Is ClMgBr linear or bent?

Let ρ be the departure of the Cl–Mg–Br angle of ClMgBr from 180°, in radians, and model the bend as motion in a whole plane with radius ρ. In cm⁻¹,

H = −0.676∇² + V, V = 3723ρ² + 303ρ⁴.

V was fitted to MP2/def2-TZVPP energies along a relaxed scan to ρ = 0.8 (rms error 0.6 cm⁻¹), and K = 0.676 comes from the mass-weighted length of that path's inner part; the rounded numbers define H. Its levels E(n, ℓ) have n radial nodes and angular momentum ℓ. Bound γ = 1 − 4[E(0,1) − E(0,0)]/[E(1,0) − E(0,0)], which is −1 for a harmonic linear molecule and +1 for a rigidly bent one. All claims are about this model, not about experiment.

Bounds, including derived ones, are rounded outwards (lower ones down, upper ones up). Slacks come from the printed numbers.

V is lowest at 180°, with harmonic quantum 2√(0.676·3723) = 100.3. Put t = ρ². The uncertainty relation in sector ℓ is ⟨−∇²⟩⟨t⟩ ≥ (ℓ + 1)², so a line under V(t) gives a bound. V exceeds its tangent at t = b by 303(t − b)². For ℓ = 0, b = 0.01 gives −0.0303 + 2√(0.676·3729.06), so E(0,0) ≥ 100.385. For ℓ = 1, b = 0.03 gives −0.273 + 4√(0.676·3741.18), so E(0,1) ≥ 200.88. For ℓ = 2, b = 0.04 gives −0.485 + 6√(0.676·3747.24), so E(0,2) ≥ 301.49.

From above, the radial function ρ^p exp(−kt) has ⟨tʲ⟩ = (p + 1)…(p + j)/(2k)ʲ and kinetic energy 2Kk(1 + ℓ²/p), or 2Kk at ℓ = 0. For ℓ = 0, p = 0 and k = 37.2 give kinetic energy 50.29440 and ⟨V⟩ = 50.04032 + 0.10948, so E(0,0) ≤ 100.4443. For ℓ = 1, p = 1 and k = 37.2 give kinetic energy 100.58880 and ⟨V⟩ = 100.08065 + 0.32843, so E(0,1) ≤ 200.9979. For ℓ = 2, p = 2 and k = 37.3 give kinetic energy 151.28880 and ⟨V⟩ = 149.71850 + 0.65335, so E(0,2) ≤ 301.6607.

Barta's bound, the least local energy Hψ/ψ of a nodeless radial function, can follow the shape of V. The function exp(−38.2746t)(1 + 1.36t)^0.83 has local energy

(100.442 + 273.498t + 164.252t² + 383.564t³ + 560.429t⁴)/(1 + 1.36t)²,

which dips to 100.44224 at t = 0 and 100.44234 at t = 0.026. The table gives its minimum, checked by Sturm's theorem, and each bound's slack, which is its distance to the opposite bound in the last row of the final table, relative to the zero-point energy 100.4.

ℓ | Barta's function | bound | slack | slack of the tangent | slack from above
0 | exp(−38.2746t)(1 + 1.36t)^0.83 | 100.4422 | 0.0020% | 0.059% | 0.00014%
1 | ρ exp(−38.666t)(1 + 1t)^1.5 | 200.9917 | 0.0060% | 0.12% | 0.00017%
2 | ρ² exp(−39.9713t)(1 + 0.557t)^5 | 301.6552 | 0.0051% | 0.17% | 0.00035%

E(1,0) has a node, so Barta's bound does not reach it. Write V = −0.984447 + 3757.542ρ² + 303(ρ² − 0.057)², and replace the square of R = ρ² − 0.057 by RPR ≤ R², where P projects on N states of the oscillator in front, as Bazley and Fox do. That lowers every level and leaves a finite matrix. With Ritz values from above, in N + 1 states:

N | E(0,0) | E(0,1) | E(0,2) | E(1,0) | γ | time
1 | [100.389, 100.445] | [200.88, 201.00] | [301.49, 301.67] | [301.46, 301.77] | [−1.0021, −0.9949] | 9 ms
2 | [100.44416, 100.44417] | [200.99773, 200.99774] | [301.66035, 301.66036] | [301.55, 301.77] | [−1.0001, −0.9978] | 10 ms
3 | [100.44416, 100.44417] | [200.99773, 200.99774] | [301.66035, 301.66036] | [301.76958, 301.76959] | [−0.997832, −0.997831] | 10 ms

So in this model ClMgBr is close to the linear limit. E(1,0) − E(0,2), which is zero for an oscillator, lies in [0.10922, 0.10924]; first order in 303ρ⁴ gives 2·303·0.676/3723 = 0.110.

Gaps and ratios use the printed bounds unless stated. Intermediate decimals and uncertified values are each rounded from full precision. The verdict uses the row N = 3.